Weighted cluster bounds for the Kondo–Hubbard model on the square lattice at n = 2/5

Spin-½ electrons move on an infinite two-dimensional lattice. Each site i also has a localized spin ½, labelled i′. The bond vectors, in the lattice basis, are (1,0), (0,1). Each site has four bonds.

  H = −Σ_bonds t T_ij + Σ_sites [U d_i + J_K S_i·S_i′],

with T_ij = Σ_σ (c†_iσ c_jσ + h.c.), n_i = n_i↑ + n_i↓, d_i = n_i↑ n_i↓ and S_i the spin at i. Here t = 1, U = 8 and J_K = 0.5. There are n = 2/5 electrons per site, and e is the ground-state energy per site. How well do clusters of 2 to 6 sites, and stars, bound e from below?

Bounds are rounded outwards (lower ones down, upper ones up), and levels are rounded down unless marked “about”. Unless stated otherwise, gaps and percentages come from the printed numbers.

Single bonds. Sharing each site's terms equally among its bonds writes H as a sum of two-site operators h.
  2 per cell: h = −T_12 + 0.125(S_1·S_1′ + S_2·S_2′) + 2(d_1 + d_2). With N = 0 to 4 electrons the lowest levels are 0, −1/32 − 0.0625√273 ≥ −1.0640, −1.2437, 63/32 − 0.0625√273 ≥ 0.9360 and 4.
A bond holds N = 4/5 on average, and the cheapest mixture has N = 0 and 1, with weights 1/5 and 4/5, so e ≥ 2 × [1/5 × (0) + 4/5 × (−1.064)] = −1.7024.

Stars. Give each site its own terms, with μ = −1, and half of each of its bonds. Its neighbours then enter through a single orbital 2, with hopping ½√(Σt²).
  Σt² = 4 × 1², so h = −T_12 + 0.5 S_1·S_1′ + 8 d_1 + n_1, with lowest levels 0, 0.3125 − 0.0625√281 ≥ −0.7352, −1.0721, 0.5195 and 10 for N = 0 to 4.
So e ≥ −1.0721 − 1 × 0.4 = −1.4721.

Upper bounds come from trial states. Uncorrelated sites, filled at random so as to minimize just the on-site terms, have energy −0.15. A Fermi sea among frozen local spins (hardly any net spin) gives e ≤ −0.8789. Separate strips holding 4/5 of the bonds, in matrix-product states of bond dimension 120, give e ≤ −0.8874. A gap is the distance from a lower bound to −0.8874, relative to the energy −0.15 + 0.8874 = 0.7374 gained over the uncorrelated sites.

Anderson's clusters. Averaging a ground state over the lattice's symmetries keeps its energy and gives equivalent terms equal means. So if a cluster operator h has the same total coefficient, for each type of term, as one cell of H − μ Σ n_i, then e − 0.4μ = ⟨h⟩, which is at least the lowest level λ of h over all sectors of particle number and Sᶻ. Each bound has its own best μ, and a cluster's means refer to a mixture of the lowest states of h with the right density. The table gives the lower bound on e when each total is shared equally, and when the shares are optimized. Sites are named by position, so 10 is the site at (1,0).
row | sites | shape | bonds | largest sector | equal weights | optimized | gap | seconds
(a) | 00 01 10 | path | 2 | 56 | −1.6289 | −1.5560 | 91% | 0.1
(b) | 00 01 10 11 | 4-ring | 4 | 346 | −1.4528 | −1.4528 | 77% | 0.1
(c) | 00 01 02 11 | star | 3 | 346 | −1.6106 | −1.4523 | 77% | 0.2
(d) | 00 01 02 10 11 | 4-ring, one dangling site | 5 | 2252 | −1.5059 | −1.4285 | 73% | 2
(e) | 01 10 11 12 21 | star | 4 | 2252 | −1.6708 | −1.4183 | 72% | 1
(f) | 00 01 02 10 11 12 | two 4-rings | 7 | 15184 | −1.3427 | −1.3072 | 57% | 46
(g) | 01 02 10 11 12 21 | 4-ring, two dangling sites | 6 | 15184 | −1.4340 | −1.3164 | 58% | 55
With equal weights (d) and (e) each lose to some smaller cluster. At equal size, optimized (c) beats (b) and (e) beats (d) despite having fewer bonds.

Number the sites as listed, from 1. Row (a) has bonds 12 13. Its optimized weights, at μ = −2.2, round to
  h = −2(T_12 + T_13)/2 + 0.18 S_1·S_1′ + 0.32(S_2·S_2′ + S_3·S_3′)/2 + 3.98 d_1 + 4.02(d_2 + d_3)/2 + 1.28 n_1 + 0.92(n_2 + n_3)/2.
With 0, 1, 2, … electrons the lowest levels are about 0.00, −0.676, −0.675, 0.37, 2.69, 6.43, 12.40. The proved minimum gives e ≥ −0.6762 − 2.2 × 0.4 = −1.5562. A separate certificate, not shown, has less rounded coefficients, and its own minimum over all particle numbers gives −1.5560.

Row (c) has bonds 12 23 24. Its optimized weights, at μ = −2.59, round to
  h = −2(T_12 + T_23 + T_24)/3 + 0.35(S_1·S_1′ + S_3·S_3′ + S_4·S_4′)/3 + 0.15 S_2·S_2′ + 3.71(d_1 + d_3 + d_4)/3 + 4.29 d_2 + 1.23(n_1 + n_3 + n_4)/3 + 1.36 n_2.
The levels are about 0.00, −0.416, −0.417, 0.02, 0.89, 2.48, 4.13, 7.12, 13.18. The proved minimum gives e ≥ −0.4166 − 2.59 × 0.4 = −1.4526. A separate certificate with less rounded coefficients gives −1.4523.

Row (d) has bonds 12 14 23 25 45. Its optimized weights, at μ = −2, round to
  h = −1.22(T_12 + T_25)/2 − 0.41(T_14 + T_45)/2 − 0.37 T_23 + 0.21(S_1·S_1′ + S_5·S_5′)/2 + 0.24 S_2·S_2′ + 0.05 S_3·S_3′ + 3.24(d_1 + d_5)/2 + 3.51 d_2 + 0.63 d_3 + 0.62 d_4 + 0.82(n_1 + n_5)/2 + 0.96 n_2 + 0.09 n_3 + 0.13 n_4.
The levels are about 0.00, −0.48, −0.629, −0.54, −0.15, 0.48, 1.29, 2.38, 4.33, 7.06, 12.00. The proved minimum gives e ≥ −0.6286 − 2 × 0.4 = −1.4286. A separate certificate with less rounded coefficients gives −1.4285.

Row (e) has bonds 13 23 34 35. In its certificate, at μ = −0.9, h is the sum over rows of the coefficient times the average of the operators.
operators | equal share | mean at equal shares (uncertified) | optimized coefficient, rounded
S_i·S_i′, total 0.5:
  S_1·S_1′, S_2·S_2′, S_4·S_4′, S_5·S_5′ | 4/5 | −0.02 | 0.21
  S_3·S_3′ | 1/5 | −0.01 | 0.29
d_i, total 8:
  d_1, d_2, d_4, d_5 | 4/5 | 0.01 | 3.54
  d_3 | 1/5 | 0.10 | 4.46
n_i, total 0.9:
  n_1, n_2, n_4, n_5 | 4/5 | 0.31 | −0.11
  n_3 | 1/5 | 0.77 | 1.01
The terms that leave no choice add −2(T_13 + T_23 + T_34 + T_35)/4.
The levels are about 0.00, −0.70, −1.058, −1.054, −1.042, −0.71, 0.11, 0.96, 1.82, 3.91, 9.80. The proved minimum gives e ≥ −1.0583 − 0.9 × 0.4 = −1.4183. Equal weights let ⟨n_3⟩ exceed ⟨n_1⟩ by 0.46, and the optimum brings both to about 0.40.

Reweighting (e) gains 0.2525, or 32% of its gap at equal weights. By the unrounded bounds of separate runs, reweighting only n_i gives 87% of that gain, only d_i gives 61% and only S_i·S_i′ gives under 1%. Reweighting all but n_i gives 62%, all but d_i gives 89% and all but S_i·S_i′ gives 98%.

The gap 0.5309 of (e) splits among the terms of H by the difference of their uncertified means:
term | coefficient per site | mean in the bound | in the best trial state | part of the gap
T_ij | −2 | 0.7551 | 0.4446 | 0.621
S_i·S_i′ | 0.5 | −0.0244 | −0.1007 | −0.038
d_i | 8 | 0.0130 | 0.0065 | −0.052

Result: −1.3072 ≤ e ≤ −0.8874, a gap of 57%. The lower bound comes from row (f), by a separate certificate that is not shown. The best mean-field energy found, −0.8789, is too high by 0.0085 to 0.4283.